Two biased qubits with XX coupling, and one mode with anisotropic coupling

With Pauli matrices X, Y, Z and an untruncated oscillator a, in units of a's quantum,
H = 0.1(X₁ + X₂) + 1.5(Z₁ + Z₂) + 0.5X₁X₂ + a†a + [(0.4X₁ + 0.2iY₁ + 0.2X₂ + 0.1iY₂)a† + h.c.].
Bound the ground energy E from below, by sums of squares and by constraints on the ground state's moments.

Bounds are rounded outwards (lower ones down, upper ones up). Gaps and percentages come from the printed numbers.

H is real. A Ritz state with up to 6 quanta gives E ≤ −3.14417769, which is S ≈ 0.0981 below the uncoupled level at −3.0461. Dropping the square A†A with A = 0.4X₁ + 0.2iY₁ + 0.2X₂ + 0.1iY₂ + a leaves −0.25 + 0.1(X₁ + X₂) + 1.66Z₁ + 1.54Z₂ + 0.34X₁X₂ − 0.04Y₁Y₂, so E ≥ −3.4775, a gap of 3.4 S.

Any other squares A†A may be dropped too, if what remains acts on the qubits alone. Letting A combine a, a† and qubit operators of the same symmetry gives −3.1462, closing 99% of that gap. Further terms in A, the best pair first, with the runners-up in brackets:
Z₁a and Z₁a†: −3.144197, 99.99% closed (in their place, the pair with X₁X₂a would reach about −3.144219 and that with Z₁Z₂a −3.144224).

Pruned and rounded, such a certificate is H = R + Σ Qᵢⱼvᵢ†vⱼ, with Q positive semidefinite and given by its lower triangle:
v = (X₁, iY₁, X₂, iY₂, Z₂, a, a†),
Q = [0.752; −0.667, 0.612; 0.419, −0.376, 0.235; −0.303, 0.279, −0.171, 0.128; −0.054, 0.053, −0.031, 0.024, 0.006; 0.163, −0.018, 0.066, 0, 0.019, 0.921; 0.237, −0.218, 0.134, −0.1, −0.019, 0, 0.079].
Expanding reproduces H's terms with oscillators, here up to adjoints:
X₁a: 0.163 + 0.237 = 0.4
iY₁a: 0.018 − 0.218 = −0.2
X₂a: 0.066 + 0.134 = 0.2
iY₂a: −0.1
a†a: 0.921 + 0.079 = 1
Z₂a: 0.019 − 0.019 = 0
What remains is R = −1.812 + 0.1X₁ + 0.166Z₁ + 0.052X₂ + 1.158Z₂ − 0.338X₁X₂ + 0.108X₁Z₂ − 0.558Y₁Y₂, whose lowest eigenvalue gives E ≥ −3.156. This short version closes 96% of the first gap.

Allowing every A that is linear in the oscillator is the same as minimizing ⟨H⟩ over moments of degree 2 with all ⟨A†A⟩ ≥ 0, and gives −3.14417771. An eigenstate also has ⟨[H, O]⟩ = 0.
A ground state has ⟨O†[H, O]⟩ ≥ 0 as well, since O cannot lower its energy. One case limits the fourth moment:
O = a²: ⟨0.8X₁a†²a + 0.4iY₁a†²a + 0.4X₂a†²a + 0.2iY₂a†²a + 2a†²a²⟩ ≤ 0.

With O running over the products whose commutator fits the degree, and ⟨Oᵢ†[H, Oⱼ]⟩ a positive matrix, these constraints leave the bound at −3.14417771, a gap of 2.0e-7 S, both at degree 2 (51 moments, 40 ms) and at degree 4 (125 moments, 0.1 s). The solver's residuals are bounded with the ground state's ‖aᵏψ‖ ≤ 0.9ᵏ, which follows from taking those powers for O. Maximizing ⟨H⟩ under all the constraints gives E ≤ −3.1441776 with no trial state.

With ⟨H⟩ held below the Ritz bound, the squares and commutators of degree 4, with the limits on fourth moments, enclose these moments of the equal mixture of ground states:
moment | optimum with squares of degree 2 (uncertified) | proved
⟨X₁⟩ | −0.057 | [−0.0571, −0.0570]
⟨Z₁⟩ | −0.949 | [−0.9490, −0.9489]
⟨X₂⟩ | −0.052 | [−0.0523, −0.0522]
⟨Z₂⟩ | −0.981 | [−0.9810, −0.9809]
⟨X₁X₂⟩ | −0.131 | [−0.1309, −0.1308]
⟨X₁a⟩ | −0.138 | [−0.1378, −0.1377]
⟨iY₁a⟩ | 0.136 | [0.1359, 0.1360]
⟨X₂a⟩ | −0.049 | [−0.0490, −0.0489]
⟨iY₂a⟩ | 0.065 | [0.0645, 0.0646]